Whole electrons as constraints: carbonyl fluoride (COF₂) as the C–O bond stretches, (10e, 9o)

The model geometry is planar C2v, with these bond lengths in Å: each C–F 1.32; C–O 1.16. Angle: F1–C–F2 107°. From there C–O is set to r = 1.16, 2.3, 2.9 and 3.7 Å, the pieces moving rigidly. At each point H is the Coulomb Hamiltonian of 10 electrons in the 9 active orbitals of a ¹A₁ CASSCF/def2-SVP solution, with 11 inner orbitals (6 a₁, 1 a₂, 4 b₂) kept full. This finite model is defined by its integrals in double precision, and its lower bounds say nothing about the continuum.

The active orbitals are rotated to diagonalize their Löwdin population on one side of the bond, A (F1, C and F2), assigned to A if that exceeds ½, and made natural within each side. At 3.7 Å, A has orbitals 1, 2, 3, 4, 5, 6 and 7 of these (C2v labels):
1 (b₁): π(C–F); F 2p 88%, C 2p 11%
2 (a₁): σ(C–F); F 2p 66%, C 2s 26%
3 (b₂): σ(C–F); F 2p 71%, C 2p 25%
4 (b₁): C 2pπ
5 (a₁): on C; C 2p 45%, C 2s 45%
6 (a₁): σ*(C–F); C 2p 34%, C 2s 23%, F 2p 23%, non-valence 12%
7 (b₂): σ*(C–F); C 2p 58%, F 2p 20%, non-valence 14%
8 (b₁): O 2pπ
9 (a₁): O 2p

E(r) is H's lowest singlet eigenvalue, in millihartree (mEh) from −311.485 hartree, and the stretching energy is E(3.7 Å) − E(1.16 Å). Do the density-matrix lower bounds share out fractions of an electron, and what does it buy to forbid that?

Energy bounds are rounded outwards (lower ones down, upper ones up). The gaps and percentages that follow come from the printed numbers.

⟨H⟩ is linear in the one- and two-electron density matrices (the moments), so its minimum under conditions that every state obeys is a lower bound, here certified in interval arithmetic. The minimizing moments are called the optimum. With annihilators a, occupations n = a†a and their total N, ⟨B†B⟩ ≥ 0 for any linear combination B of monomials aa (D), a†a† (Q) or a†a (G). For aaa (T1) or a†aa (T2), the three-electron terms cancel in ⟨B†B + BB†⟩ ≥ 0. The moments are spin-invariant, and obey the sum rules ⟨X(N − 10)⟩ = ⟨XS_z⟩ = 0 for X = 1 or a†a.

A count K, meaning a sum of occupations with integer coefficients, has integer eigenvalues, so ⟨(K − j)(K − j − 1)⟩ ≥ 0 for every whole j. This cut is linear in the moments. It says that if ⟨K⟩ has the fractional part f, then K's variance is at least f(1 − f), where G only asks for 0.

Full CI gives a numerically exact trial state Ψ, and a stretching energy of 307.524 mEh. Each lower bound below is followed by its gap to the trial energy, as a share of that. N_A counts the active electrons on A, and is listed by its mean and variance (rounded and uncertified). A ! marks a variance that no state could have.
r | E ≤ | N_A in Ψ | E ≥ by DQG | its N_A | E ≥ by DQG+T1+T2 | its N_A
1.16 Å | 0.090 | 7.530, 0.631 | −10.65 (3.5%) | 7.532, 0.616 | −0.215 (0.099%) | 7.530, 0.630
2.3 Å | 287.29 | 7.939, 0.117 | 257.9 (9.6%) | 7.872, 0.108 ! | 283.56 (1.2%) | 7.907, 0.112
2.9 Å | 305.724 | 7.999, 0.012 | 285.87 (6.5%) | 7.936, 0.021 ! | 304.168 (0.51%) | 7.984, 0.013 !
3.7 Å | 307.614 | 8.000, 0.001 | 291.90 (5.1%) | 7.949, 0.003 ! | 306.562 (0.34%) | 7.991, 0.001 !
So at 3.7 Å, DQG and DQG+T1+T2 share the charge between the sides as no state or mixture of states could.

At 3.7 Å, Ψ has the leading weights |222110011⟩ 0.975, |211111111⟩ 0.0071, |220110211⟩ 0.0028, |202112011⟩ 0.0023 (digits are occupations), and the mean occupations 2.00, 1.98, 1.98, 1.00, 1.00, 0.02, 0.02, 1.00, 1.00. The DQG optimum has 1.99, 1.97, 1.97, 0.86, 1.11, 0.03, 0.03, 1.02, 1.03. A search over coefficients 0 and ±1 now adds, at first one at a time, cuts that are violated by over 0.001 (n with no arrow counts both spins). Each line describes the optimum under the cuts above it, only the first few are shown, and a sum marked ≈ was taken before rounding. From DQG, each line's cut is the best of up to six tried, except an opening one for N_A.

From DQG, where E ≥ 291.90:
K = N_A = n₁ + n₂ + n₃ + n₄ + n₅ + n₆ + n₇ has the mean 7.949 and the variance 0.003, below 0.949×0.051 = 0.048 (in Ψ, 8.000 and 0.001). Imposing ⟨(K − 7)(K − 8)⟩ ≥ 0 gives E ≥ 294.03, with 14% of the gap closed.
K = n₁ + n₄ + n₈ − n₅ − n₉ has the mean 1.792 and the variance 0.011, below 0.792×0.208 = 0.165 (in Ψ, 1.998 and 0.005). Imposing ⟨(K − 1)(K − 2)⟩ ≥ 0 gains next to nothing.

From DQG+T1+T2, where E ≥ 306.562:
K = N_A = n₁ + n₂ + n₃ + n₄ + n₅ + n₆ + n₇ has the mean 7.9914 and the variance 0.0007, below 0.9914×0.0086 = 0.0085 (in Ψ, 8.0001 and 0.0006). Imposing ⟨(K − 7)(K − 8)⟩ ≥ 0 gives E ≥ 306.920, with 34% of the gap closed.
K = n₁ + n₄ − n₈ − n₉ has the mean 0.9932 and the variance 0.0040, below 0.9932×0.0068 = 0.0068 (in Ψ, 0.9998 and 0.0012). Imposing ⟨K(K − 1)⟩ ≥ 0 gives E ≥ 306.979, with 40% of the gap closed so far.

At 2.3 Å, the orbitals are 1 [π(C–F), b₁], 2 [σ(C–F), a₁], 3 [σ(C–F), b₂], 4 [on C, a₁], 5 [C 2pπ, b₁], 6 [σ*(C–F), a₁], 7 [σ*(C–F), b₂], 8 [O 2pπ, b₁] and 9 [O 2p, a₁], with the first 7 on A. Ψ has the leading weights |222110011⟩ 0.730, |222200020⟩ 0.109, |222100021⟩ 0.046, |222010012⟩ 0.039, and the mean occupations 1.99, 1.98, 1.98, 1.11, 0.83, 0.02, 0.02, 1.14, 0.92. The DQG optimum has 1.99, 1.97, 1.97, 1.20, 0.68, 0.03, 0.03, 1.22, 0.90.

From DQG, where E ≥ 257.9:
K = N_A = n₁ + n₂ + n₃ + n₄ + n₅ + n₆ + n₇ has the mean 7.8724 and the variance 0.1081, below 0.8724×0.1276 = 0.1113 (in Ψ, 7.9392 and 0.1169). Imposing ⟨(K − 7)(K − 8)⟩ ≥ 0 gains next to nothing.
K = n₂↓ + n₃ + n₄ + n₆ + n₇ + n₉ − n₁ − n₅ − n₈ has the mean 1.224 and the variance 0.028, below 0.224×0.776 = 0.174 (in Ψ, 1.066 and 0.305). Imposing ⟨(K − 1)(K − 2)⟩ ≥ 0 gives E ≥ 258.2, with 1.0% of the gap closed so far.
K = n₁ + n₅ + n₈ has the mean 3.889 and the variance 0.043, below 0.889×0.111 = 0.099 (in Ψ, 3.972 and 0.074). Imposing ⟨(K − 3)(K − 4)⟩ ≥ 0 gives E ≥ 258.8, with 3.1% of the gap closed so far.
K = n₄ + n₈ + n₉ has the mean 3.341 and the variance 0.194, below 0.341×0.659 = 0.225 (in Ψ, 3.172 and 0.158). Imposing ⟨(K − 3)(K − 4)⟩ ≥ 0 gives E ≥ 259.2, with 4.4% of the gap closed so far.

The lower bounds after up to 64 such cuts each (at most 12 a round), with the share of each gap that the cut for N_A alone closes, and that all of them close (– if the search found none violated by over 0.001 at the start, or there was no gap):
r | DQG and cuts | N_A alone | all cuts | DQG+T1+T2 and cuts | N_A alone | all cuts
1.16 Å | −10.61 (3.5%) | – | 0.4% | −0.215 (0.099%) | – | –
2.3 Å | 259.6 (9.0%) | 0% (E ≥ 257.9) | 5.8% | 283.56 (1.2%) | – | –
2.9 Å | 288.36 (5.6%) | 6.7% (E ≥ 287.21) | 13% | 304.286 (0.47%) | 1.3% (E ≥ 304.188) | 7.6%
3.7 Å | 294.35 (4.3%) | 14% (E ≥ 294.03) | 16% | 306.979 (0.21%) | 34% (E ≥ 306.920) | 40%

At 3.7 Å, DQG with cuts (18 s, the whole search included) is still looser than DQG+T1+T2 without (8.0 s). In this orbital space the stretching energy is at least 291.90 − 0.090 = 291.81 mEh by DQG, and at least 306.979 − 0.090 = 306.889 by DQG+T1+T2 and cuts.